Bounds on the spin states of a ligand-bridged pair of ions of spin 1/2 and 1, with an extra electron

The cluster has four orbitals and six electrons, with model parameters in eV:
- ion A: orbital d₁ at ε = −1; U = 4
- ligand L: orbital p at ε = 0; no interaction
- ion B: orbitals d₁ and d₂ at ε = −3.4; U = 4, J = 0.8
Each atom has Σ εᵢnᵢ + U Σ nᵢ↑nᵢ↓, plus Kanamori's (U − 5J/2)nᵢnⱼ − 2J Sᵢ·Sⱼ + J(c†ᵢ↑c†ᵢ↓cⱼ↓cⱼ↑ + h.c.) for each pair of its orbitals. The hopping −t Σσ (c†ᵢσ cⱼσ + h.c.) has t = 0.8 for A(d₁)–L(p) and B(d₁)–L(p).

E(S) is this finite model's lowest energy with total spin S, measured from −3.2 eV, the rounded minimum without hopping. Which spin is lowest, and how much of the Hilbert space does a proof need?

Bounds are rounded outwards (lower ones down, upper ones up, after a tiny safety margin that can shift even round values). Unless stated otherwise, differences and percentages come from the printed numbers, and those marked ≤ are rounded up.

Write n(s) for an atom with n electrons and spin s. The atomic multiplets used below are
- A: 0(0) at 0; 1(1/2) at −1; 2(0) at 2
- L: 0 for any filling
- B: 2(1) at −5.2; 2(0) at −3.6 and −2; 3(1/2) at −2.2; 4(0) at 2.4

Sort the states of spin S into classes by the multiplet on each atom. If a state's parts have lengths xₖ, then ⟨H⟩ ≥ Σ fₖxₖ² − 2Σ τₖₗxₖxₗ, where fₖ is class k's atomic energy and τₖₗ, for l < k, is the norm of the hopping between two classes. So this comparison matrix's lowest eigenvalue bounds E(S) from below. H also conserves the parity of the electron count in each of {A(d₁), L(p), B(d₁)} and B(d₂), so each parity sector can have its own matrix, and E(S) is at least the least of their bounds. Numerically a lowest state lies in (even, even) for S = 0 and (odd, odd) for S = 1. There the matrix has seven classes for S = 0 and three classes for S = 1.

class | A L B | f | τ to earlier rows, S = 0 | τ to earlier rows, S = 1 | x² at the bound, S = 0 | true weight
1 | 1(1/2) 2(0) 3(1/2) | 0 | – | – | 0.869 | 0.869
2 | 2(0) 2(0) 2(1) | 0 | no such state | – | – | –
3 | 2(0) 2(0) 2(0) | 1.6 | – | no such state | 0.013 | 0.013
4 | 2(0) 1(1/2) 3(1/2) | 3 | 0.800 to 1, 0.800 to 3 | 0.800 to 1, 0.800 to 2 | 0.080 | 0.080
5 | 2(0) 2(0) 2(0) | 3.2 | 0.800 to 4 | no such state | 0.004 | 0.004
6 | 1(1/2) 1(1/2) 4(0) | 4.6 | 0.800 to 1 | no such state | 0.029 | 0.029
7 | 0(0) 2(0) 4(0) | 5.6 | 1.13 to 6 | no such state | 0.001 | 0.001
8 | 2(0) 0(0) 4(0) | 7.6 | 1.13 to 4, 1.13 to 6 | no such state | 0.004 | 0.004

With their entries unrounded, the matrices' lowest eigenvalues are at least −0.3902 and −0.3789. Next, keep all states below a cut in f. Alone they give an upper bound. Keeping their coupling to the rest, whose own block is replaced by floors from its comparison matrix, gives a lower bound. For S = 0 the cuts keep 2, 4 and 9 of 10 states. The last row is a verified diagonalization, and the others took 0.05 s in all.

method | E(0) | E(1)
classes by charge alone | ≥ −0.403 | ≥ −0.446
classes by multiplet | ≥ −0.391 | ≥ −0.446
classes by multiplet and parity | ≥ −0.391 | ≥ −0.379
cut at 1 eV | [−0.391, 0.001] | [−0.379, 0.001]
cut at 3 eV | [−0.391, 0.001] | [−0.379, 0.001]
cut at 6 eV | [−0.391, −0.359] | [−0.379, −0.378]
all states | [−0.3902, −0.3901] | [−0.3789, −0.3788]

For S = 0 the multiplet bound in the sector shown is tight to 10⁻⁶ eV before rounding. The ground state is a singlet, and the triplet is 11.2 to 11.4 meV higher. Given its upper bound, the rows down to classes by multiplet and parity already exclude the other spin shown.

With every hopping scaled, the bound by multiplet and parity and a numerical eigenvector give these brackets.

factor | E(0) | E(1) | width/|E(0)|
0.25 | [−0.02221, −0.02220] | [−0.02644, −0.02643] | ≤0.05%
0.5 | [−0.09091, −0.09090] | [−0.10313, −0.10312] | ≤0.02%
1.5 | [−0.92741, −0.92740] | [−0.76496, −0.76495] | ≤0.01%
2 | [−1.66370, −1.66369] | [−1.21478, −1.21477] | ≤0.01%